Ground-state bootstrap of a Kerr oscillator with two-photon driving

A bosonic mode a has, with no cut-off on the number of quanta,
  H = a†²a² + a†a + 0.25(a†² + a²).
Bound its lowest eigenvalue E₀ on both sides.

Bounds, including derived ones, are rounded outwards (lower ones down, upper ones up). Widths and growth factors come from the printed numbers, and keep two significant digits.

Means are taken in a ground state, averaged over a → −a and complex conjugation, so they are real. The equation of motion is
  [a, H] = 2a†a² + 0.5a† + a
For y(m, n) = ⟨a†ᵐaⁿ⟩, stationarity is the recursion
  2(m − n) y(m + 1, n + 1) − 0.5n y(m + 1, n − 1) + (m − n)(m + n) y(m, n) + 0.5m y(m − 1, n + 1) − 0.25n(n − 1) y(m, n − 2) + 0.25m(m − 1) y(m − 2, n) = 0
Some of its first cases, as ⟨[O, H]⟩ = 0, are
  O = a²: 4⟨a†a³⟩ + 4⟨a²⟩ + ⟨a†a⟩ + 0.5 = 0
  O = a†a³: 4⟨a†²a⁴⟩ − 0.5⟨a⁴⟩ + 8⟨a†a³⟩ + 1.5⟨a†²a²⟩ + 1.5⟨a†a⟩ = 0
  O = a⁴: 8⟨a†a⁵⟩ + 16⟨a⁴⟩ + 2⟨a†a³⟩ + 3⟨a²⟩ = 0
  O = a†a⁵: 8⟨a†²a⁶⟩ − 0.5⟨a⁶⟩ + 24⟨a†a⁵⟩ + 2.5⟨a†²a⁴⟩ + 5⟨a†a³⟩ = 0
No operator lowers the ground energy, so ⟨O†[H, O]⟩ ≥ 0:
  O = a: −2⟨a†²a²⟩ − 0.5⟨a²⟩ − ⟨a†a⟩ ≥ 0
  O = a†: 2⟨a†²a²⟩ + 0.5⟨a²⟩ + 5⟨a†a⟩ + 1 ≥ 0
  O = a†a: −⟨a²⟩ ≥ 0
  O = a²: −4⟨a†³a³⟩ − ⟨a†a³⟩ − 4⟨a†²a²⟩ − 0.5⟨a²⟩ ≥ 0
  O = a†²: 4⟨a†³a³⟩ + ⟨a†a³⟩ + 28⟨a†²a²⟩ + 2.5⟨a²⟩ + 40⟨a†a⟩ + 8 ≥ 0

For a short certificate, H equals −0.032 + Σ v†Gv, where the positive pivots of G's Gaussian elimination show that it is a sum of squares:
  v = (a², 1), G = [1, 0.127; 0.127, 0.0165], pivots ≈ 1.0, 3.7×10⁻⁴
    v†Gv = a†²a² + 0.127(a†² + a²) + 0.0165
  v = (a, a†), G = [0.9845, 0.123; 0.123, 0.0155], pivots ≈ 0.98, 1.3×10⁻⁴
    v†Gv = 0.123(a†² + a²) + a†a + 0.0155
So E₀ ≥ −0.032.

By themselves, squares O†O with O above degree 2 add nothing, since their leading terms can't cancel. They count in the rows that impose both ⟨O†O⟩ ≥ 0 and ⟨O†[H, O]⟩ ≥ 0. The table has the least and greatest ⟨H⟩ that the constraints allow, for all O up to a degree, from exactly checked semidefinite duals. The width between them is relative to 0.0314, the best upper bound's gain over the best coherent state, whose energy is about 0.

constraints | free moments | lower | upper | width | seconds
squares only | 5 | −0.03150 | none | — | 0.01
both, degree 2 | 5 | −0.03150 | −0.03049 | 0.032 | 0.03
both, degree 3 | 7 | −0.0313720674 | −0.031372056 | 3.6×10⁻⁷ | 0.04

A trial state with 70 oscillator states gives E₀ ≤ −0.0313720670. With constraints left out at degree 3, and a looser tolerance that alone can cost up to 4×10⁻¹⁰, each bound's distance from the opposite end of the best interval, [−0.0313720674, −0.0313720670], grows by the factor in brackets:

restriction | lower | upper
O above degree 2 only annihilates | −0.031466 (×2.3×10⁵) | −0.03052 (×75000)
O above degree 2 has at most one creation operator | −0.0313720678 (×2.0) | −0.03052 (×75000)
⟨O†[H, O]⟩ ≥ 0 only to degree 2, stationarity kept | −0.0313720675 (×1.3) | −0.03052 (×75000)
⟨O†O⟩ only to degree 2 | −0.03148 (×2.7×10⁵) | −0.0313693 (×240)

With ⟨H⟩ at most the trial state's energy, the constraints bound other means, beside uncertified values.

mean of | certified at degree 3 | an optimum with squares only
a†a | [0.01571, 0.01572] | 0.016
a†²a² | [0.01589, 0.01591] | 0.016
a†² + a² | [−0.25196, −0.25195] | −0.25

The vacuum gives E₀ ≤ 0. On the Fock states |0⟩, |2⟩,
  H = [0, 0.25√2; 0.25√2, 4],
and the vector (1, −0.09) gives E₀ ≤ −0.03098. The ratio ⟨a†²a²⟩/⟨a†a⟩² is in [64.30, 64.47], so the quanta are bunched. The variance of a + a† is in [0.7794, 0.7795], below the vacuum's 1.